Temple's bound for H₈⁷⁺ as an uneven chain

Nuclei 1–8, each of charge 1, are fixed on the z axis at 0, 1.2, 2, 3.2, 4, 5.2, 6 and 7.2. An electron in ℝ³, at distances r₁, …, r₈ from them, has H = −½Δ − 1/r₁ − … − 1/r₈ in atomic units. We enclose its ground energy E from a trial function's mean ⟨H⟩ and variance σ².

Bounds are rounded outwards (lower ones down, upper ones up), and gaps come from the printed numbers. Each basis's ⟨H⟩ and Eckart's numerator are rounded up, and ρ and Eckart's denominator down.

The point group D∞h makes the sites within {1,8}, {2,7}, {3,6} and {4,5} equivalent. The distances, which the sums use unrounded, are
site | to 1 | to 2 | to 3 | to 4 | to 5 | to 6 | to 7 | to 8 | others' charge/distance, summed | ⟨H⟩ in its 1s orbital
1 | 0 | 1.2 | 2 | 3.2 | 4 | 5.2 | 6 | 7.2 | 2.39 | −2.70
2 | 1.2 | 0 | 0.8 | 2 | 2.8 | 4 | 4.8 | 6 | 3.57 | −3.41
3 | 2 | 0.8 | 0 | 1.2 | 2 | 3.2 | 4 | 5.2 | 3.84 | −3.66
4 | 3.2 | 2 | 1.2 | 0 | 0.8 | 2 | 2.8 | 4 | 4.00 | −3.82

The ground state has no node, so the group leaves it unchanged, and all trial functions below are invariant too. If ρ is at most the next level of that symmetry, then ⟨(H−E)(H−ρ)⟩ ≥ 0, so E ≥ ⟨H⟩ − σ²/(ρ − ⟨H⟩) once ⟨H⟩ < ρ. Birman–Schwinger with N Sturmian shells on each of the 8 sites and a bounded tail certifies these floors under the first three such levels:
N | lowest | second | third | time
2 | −6.43 | −6.21 | −5.66 | 20 ms
4 | −4.75 | −4.25 | −3.41 | 20 ms
6 | −4.46 | −3.80 | −2.83 | 20 ms
8 | −4.39 | −3.66 | −2.62 | 40 ms
12 | −4.37 | −3.60 | −2.52 | 90 ms
20 | −4.356 | −3.579 | −2.496 | 0.8 s
So take ρ = −3.58.

As a first trial function u, add up
e^(−2.5rᵢ²) for i = 1,8;
3e^(−2.5rᵢ²) for i = 2,7;
e^(−0.3rᵢ²) + 6e^(−2.5rᵢ²) for i = 3,6;
2e^(−0.3rᵢ²) + 10e^(−2.5rᵢ²) for i = 4,5.
With T = −½Δ and V = T − H, normalized u has ⟨T⟩ = 1.070, ⟨V⟩ = 5.323, ‖Tu‖² = 4.02, 2⟨Tu,Vu⟩ = 16.41 and ⟨V²⟩ = 31.85. So ⟨H⟩ is in [−4.254, −4.253] and σ² = ‖Hu‖² − ⟨H⟩² ≈ 4.02 − 16.41 + 31.85 − 18.09, from unrounded integrals, is at most 1.37, which gives E ≥ −4.254 − 1.37/0.673 ≥ −6.29.

Now give each site Gaussians with exponents 0.06×2.5ʲ, j = 0–31 for s, 1–10 for p, 1–6 for d and 2–4 for f, and keep their combinations of that symmetry; the interval integrals take 20 s. Temple uses the Ritz vector, and Lehmann's bound is Temple's maximized over the basis, which grows in j or in angular momentum, whichever gives the smaller σ². The split is the percentage of σ² within 0.08 of a site, from 0.08 to 0.8, and beyond 0.8 (uncertified).
basis | size | ⟨H⟩ | σ² ≤ | split | Temple | Lehmann | its gap/(−E)
s, j≤3 | 16 | −4.277 | 1.25 | 40/52/8 | −6.08 | −5.90 | 37%
s, j≤6 | 28 | −4.352 | 0.534 | 87/13/<1 | −5.05 | −4.99 | 15%
s, j≤10 | 44 | −4.353 | 0.109 | 88/11/1 | −4.50 | −4.49 | 3.1%
s, j≤15 | 64 | −4.3535 | 0.0226 | 44/51/5 | −4.383 | −4.382 | 0.65%
sp, j≤15 | 104 | −4.3542 | 0.0127 | 78/20/2 | −4.371 | −4.370 | 0.36%
sp, j≤20 | 124 | −4.35422 | 0.00395 | 28/65/7 | −4.3594 | −4.3588 | 0.11%
spd, j≤20 | 148 | −4.35433 | 0.00103 | 98/1/1 | −4.3557 | −4.3557 | 0.031%
spd, j≤25 | 168 | −4.354339 | 0.000125 | 82/13/5 | −4.35451 | −4.35450 | 0.0037%
spd, j≤31 | 192 | −4.3543399 | 3.01×10⁻⁵ | 26/53/21 | −4.354379 | −4.354375 | 0.00081%
spdf, j≤31 | 204 | −4.3543400 | 2.61×10⁻⁵ | 29/44/27 | −4.354374 | −4.354373 | 0.00076%
In the last row Temple's bound is 2.61×10⁻⁵/0.774 ≈ 3.4×10⁻⁵ under ⟨H⟩, and beats the Sturmian floor −4.356.

Raising the top exponent from 5.5×10⁶ to 5.3×10⁸ divides σ² by 8.2 and lifts Temple's bound by 0.0012, while the unrounded ⟨H⟩ moves by less than 10⁻⁹. A missing cusp costs variance in proportion to (charge × ψ)² at the site. The best ψ has |ψ| = 0.038 at {1,8}, |ψ| = 0.22 at {2,7}, |ψ| = 0.39 at {3,6} and |ψ| = 0.66 at {4,5}, which, counting every site, predicts shares of <1%, 8%, 24% and 68%; within 0.08 of the sites, the row spd, j≤20 has <1%, 8%, 24% and 68%.

Leaving out some of the 204 functions moves the two unrounded bounds as follows:
left out | ⟨H⟩ rises by | Lehmann falls by
j>10 | 6.2×10⁻⁶ | 0.12
exponents up to 0.15 | 3.9×10⁻⁶ | 3.1×10⁻⁵
p | 3.4×10⁻⁵ | 0.0019
d | 2.7×10⁻⁵ | 0.0011
f | 7.7×10⁻⁸ | 2.5×10⁻⁶
those on {1,8} | 8.7×10⁻⁵ | 0.00017
those on {2,7} | 0.0014 | 0.0012
those on {3,6} | 0.0049 | 0.013
those on {4,5} | 0.036 | 0.020

The second level's floor from N = 2, −6.21, is under E itself and can't serve as ρ. With ρ = −4.25 from N = 4, Temple's last gap would be 0.00025 in place of 3.4×10⁻⁵. Ignoring symmetry, ρ couldn't exceed the first excited level, about −3.957 (uncertified), which would widen the gap at least 1.9-fold. Lehmann's method with two levels under ρ = −2.5 gives E ≥ −4.354354. Its floor for the second level of this symmetry, with the second Ritz value, puts that level in [−3.575484, −3.575449], which is [0.778856, 0.778905] above E. By Eckart's inequality, at most (⟨H⟩ − E)/(ρ − E) ≤ 1.4×10⁻⁵/0.774 ≤ 1.9×10⁻⁵ of the last Ritz vector's squared norm lies outside the true state. Altogether −4.354354 ≤ E ≤ −4.35434.